Six s and d bosons between the U(5) and SU(3) limits: the lowest L = 6 level

In the interacting boson model of a nucleus, six bosons occupy one s and five d states. With n_d the number of d bosons, d̃_m = (−1)^m d_(−m) and T_k = [d† × d̃] coupled to rank k,
H = 30 n_d − Q·Q − 2 T₃·T₃, Q = d†s + s†d̃ − (√7/2) T₂,
in units of the quadrupole strength. Bound E, the lowest energy with angular momentum L = 6.

After allowing for any numerical error, bounds are rounded outwards (lower ones down, upper ones up), and gaps come from the printed numbers. In the pair matrices, diagonal elements are rounded down, and the others away from zero.

Q is a generator of SU(3), and Q·Q = C/2 − 3L(L + 1)/8, with the Casimir C = λ² + μ² + λμ + 3λ + 3μ. Also T₃·T₃ = τ(τ + 3)/2 − L(L + 1)/10, with τ the d bosons' seniority. So at L = 6, H = f − 0.5 C, with f = 30 n_d − τ(τ + 3) + 24.15, and E is at least the sum of the parts' minima. This L allows τ = 3, 4, 5, 6 with n_d = τ, τ + 2, …, and f is least at n_d = 3, τ = 3. With C ≤ 12·15 (at λ = 12, μ = 0), E ≥ 96.15 − 90 ≥ 6.15.

H is also a sum over 15 pairs, once one-body terms are shared among 5 partners. On the pair states (s², d²) of spin 0, (sd, d²) of spin 2 and d² of spin 4, the pair Hamiltonian, rounded so that its lowest eigenvalues can only fall, is [−2, −4.4722; −4.4722, 11.88], [1.89, 3.7417; 3.7417, 7.33] and 8.38, with lowest eigenvalues ≥ −3.3162, −0.0159 and 8.38. So E ≥ 15·(−3.3162) ≥ −49.75. Fixing ⟨L·L⟩ = 42 gives 3.14.

Squares of one-body operators can't be negative, so they can be subtracted from H first, as can any multiple of L·L − 42, which vanishes in this sector. The best choice, rounded, is O₁†·O₁ + 1.01 (L·L − 42), with O₁ = −0.3 d†s + 1.1 s†d̃. The pair matrices become [0.648, −2.9964; −2.9964, 23.92], [1.874, 3.7417; 3.7417, 13.31] and 0.22, with lowest eigenvalues ≥ 0.2683, 0.7585 and 0.22. So E ≥ 15·0.22 ≥ 3.30. Unrounded, the bound is 3.82. Reoptimized, it falls to 3.14 without the squares of rank 2, while any other one kind can be left out to these digits.

The lowest L = 6 states of the three symmetry limits, and diagonalization (17 states), give upper bounds. The relaxations' moments are uncertified.
source | bound on E | ⟨n_d⟩ | ⟨n_d²⟩ | ⟨Q·Q⟩ | ⟨T₃·T₃⟩
U(5) vibrator | ≤ 36.16 | 3.00 | 9.00 | 44.25 | 4.80
O(6) γ-soft rotor | ≤ 40.23 | 3.43 | 12.43 | 53.04 | 4.80
SU(3) rotor | ≤ 39.04 | 4.27 | 19.18 | 74.25 | 7.45
diagonalization | ≤ 23.67 | 3.37 | 11.72 | 65.11 | 6.13
with squares (30 ms) | ≥ 3.82 | 1.75 | 10.50 | 43.07 | 2.80
pairs and L·L (20 ms) | ≥ 3.14 | 1.87 | 11.22 | 47.82 | 2.56
So 6.15 ≤ E ≤ 23.67, with the lower bound from the separate Casimirs. Relative to the quadrupole energy 65.11, the gaps are 27% for the separate Casimirs, 32% for pairs with ⟨L·L⟩ fixed and 30% with squares. Those last two fix only the mean of L·L, and mixing 7/26 of the true L = 12 level into the L = 0 one meets that at the energy (7/26)·125.70 + (19/26)·(−37.07) ≈ 6.75, which no positivity condition could exclude.

Two lower bounds and the upper bound, for even L up to 8:
L | Casimirs | with squares | E ≤
0 | −90.00 | −37.31 | −37.07
2 | −60.55 | −31.60 | −20.86
4 | −28.50 | −17.93 | −0.84
6 | 6.15 | 3.82 | 23.67
8 | 43.40 | 35.39 | 52.83
E(2) − E(0) lies between 5.47 and 16.45, and the ratio [E(4) − E(0)]/[E(2) − E(0)] between 1.17 and 6.63.